How many s, p, d and f electrons does Sn⁶⁺ have?

Sn⁶⁺ (ruthenium-like tin) has 44 electrons and a fixed nucleus, with H = Σᵢ(−½∇ᵢ² − 50/rᵢ) + W (continuum, nonrelativistic, atomic units), where W sums 1/rᵢⱼ over 946 pairs. Let n count the electrons with orbital angular momentum l. Bound ⟨n⟩ in an exact ground state, of energy E.

Bounds are rounded outwards (lower ones down, upper ones up). The gap and percentages come from the printed numbers.

The Hartree–Fock determinant [Kr] 4d⁸ ³F gives E ≤ −6013. So for any number t, a lower bound L on H + tn gives, in the ground state, t⟨n⟩ ≥ L − E ≥ L + 6013. Smearing the 44 electrons to Gaussians of width s lowers their repulsion, and their difference from a screening charge (charges q shaped like exp(−r²/a²)) has a positive Coulomb energy. Dropping that square gives Onsager's inequality W ≥ Σᵢu(rᵢ) − D, with u(r) = maxₛ[Σq erf(r/√(a² + s²))/r − 1/(√(2π)s)] and D = ΣΣqq′/√(π(a² + a′²)). That leaves independent electrons, whose lowest levels we add up. At t = 0, (q, a) = (1.8, 0.03), (6.2, 0.09), (17, 0.25), (18.8, 0.76) gives D ≤ 2250.47 (the unrounded sum of self-energies near 43.1, 170, 461, 186 and cross terms near 133, 137, 50.2, 448, 172, 451). At a few radii, with one term for each Gaussian and the smeared electron's self-energy last, adding the terms as rounded:

r | best s | u(r) | screened charge 50 − ru
0.02 | 0.022 | 50 + 74 + 76 + 28 − 18 = 210 | 45.8
0.05 | 0.031 | 32.4 + 67.3 + 75.2 + 27.8 − 12.9 = 189.8 | 40.5
0.1 | 0.046 | 17.8 + 52.0 + 71.7 + 27.7 − 8.7 = 160.5 | 34.0
0.2 | 0.076 | 9.0 + 30.5 + 61.3 + 27.2 − 5.2 = 122.8 | 25.4
0.5 | 0.17 | 3.60 + 12.40 + 33.34 + 23.92 − 2.35 = 70.91 | 14.5
1 | 0.34 | 1.80 + 6.20 + 16.99 + 17.12 − 1.17 = 40.94 | 9.1
2 | 0.81 | 0.90 + 3.10 + 8.49 + 9.30 − 0.49 = 21.30 | 7.4

Lower bounds on the filled levels of −½∇² − 50/r + u are 1s² −1046.99, 2s² −160.33, 2p⁶ −151.31, 3s² −34.70, 3p⁶ −30.80, 3d¹⁰ −23.34, 4s² −8.64, 4p⁶ −7.26, 4d⁸ −4.85, so E ≥ −3909.74 − 2250.47 ≥ −6161. That gap, 148 or 2.5% of the upper bound's size, gets divided by t, so t can't be small, while a large t distorts the atom.

The term tn shifts every level of one l by t, so t > 0 bounds the count from below and t < 0 from above. Each time the screening is refitted and the levels are refilled. An l that the determinant leaves empty is only lowered. The table has the best t of a round series, and, if that gives information, a smaller and a larger one.

l | t | L | count
s | 70 | −5807 | ≥ 2.9
s | 150 | −5487 | ≥ 3.5
s | 300 | −5159 | ≥ 2.8
s | −15 | −6376 | ≤ 24.2
s | −30 | −6705 | ≤ 23.1
s | −70 | −7819 | ≤ 25.8
p | 15 | −5957 | ≥ 3.7
p | 30 | −5777 | ≥ 7.8
p | 70 | −5529 | ≥ 6.9
p | −15 | −6535 | ≤ 34.8
p | −30 | −6958 | ≤ 31.5
p | −70 | −8429 | ≤ 34.6
d | 15 | −5991 | ≥ 1.4
d | 30 | −5877 | ≥ 4.5
d | 70 | −5876 | ≥ 1.9
d | −15 | −6507 | ≤ 33.0
d | −30 | −6897 | ≤ 29.5
d | −70 | −8195 | ≤ 31.2
f | −15 | −6330 | ≤ 21.2
f | −30 | −6584 | ≤ 19.1
f | −70 | −7769 | ≤ 25.1

With the s levels raised by 150, (q, a) = (1.9, 0.031), (6.5, 0.094), (15.7, 0.25), (19.3, 0.79) gives D ≤ 2155.66 and, per electron, the lower bounds 1s² −900.69, 2p⁶ −154.60, 3p⁶ −33.32, 3d¹⁰ −25.99, 2s² −13.58, 4p⁶ −8.36, 4d¹⁰ −5.85, 5p² −3.12, so H + tn ≥ −3330.86 − 2155.66 ≥ −5487. Compared with t = 0, the filling has 2 more in 4d and 2 more in 5p, with 2 fewer in 3s and 2 fewer in 4s. Hence the s count is ≥ (−5487 + 6013)/150 ≥ 3.5.

With the p levels lowered by 30, (q, a) = (2.4, 0.034), (7.9, 0.11), (18.2, 0.31), (14.9, 1.5) gives D ≤ 1931.32 and, per electron, the lower bounds 1s² −1057.67, 2p⁶ −191.77, 2s² −170.66, 3p⁶ −69.38, 3s² −43.18, 4p⁶ −42.77, 5p⁶ −34.82, 6p⁶ −32.24, 3d⁸ −32.22, so H + tn ≥ −5026.66 − 1931.32 ≥ −6958. Compared with t = 0, the filling has 6 more in 5p and 6 more in 6p, with 2 fewer in 3d, 2 fewer in 4s and 8 fewer in 4d. Hence the p count is ≤ (−6958 + 6013)/(−30) ≤ 31.5.

With the d levels lowered by 30, (q, a) = (2.3, 0.033), (8.1, 0.11), (18.8, 0.3), (14.2, 1.1) gives D ≤ 2142.60 and, per electron, the lower bounds 1s² −1049.47, 2s² −163.02, 2p⁶ −153.99, 3d¹⁰ −56.22, 3s² −37.61, 4d¹⁰ −36.95, 3p⁶ −33.70, 5d⁶ −32.65, so H + tn ≥ −4753.94 − 2142.60 ≥ −6897. Compared with t = 0, the filling has 2 more in 4d and 6 more in 5d, with 2 fewer in 4s and 6 fewer in 4p. Hence the d count is ≤ (−6897 + 6013)/(−30) ≤ 29.5.

Taking the best rows, and that each count lies between 0 and 44:

l | determinant | certified
s | 2 + 2 + 2 + 2 | 3.5 to 23.1
p | 6 + 6 + 6 | 7.8 to 31.5
d | 10 + 8 | 4.5 to 29.5
f | 0 | 0.0 to 19.1

The lower bounds account for 15.8 of the 44 electrons, or 36%. The table shows a positive mean count for s, p and d, and leaves that open for f.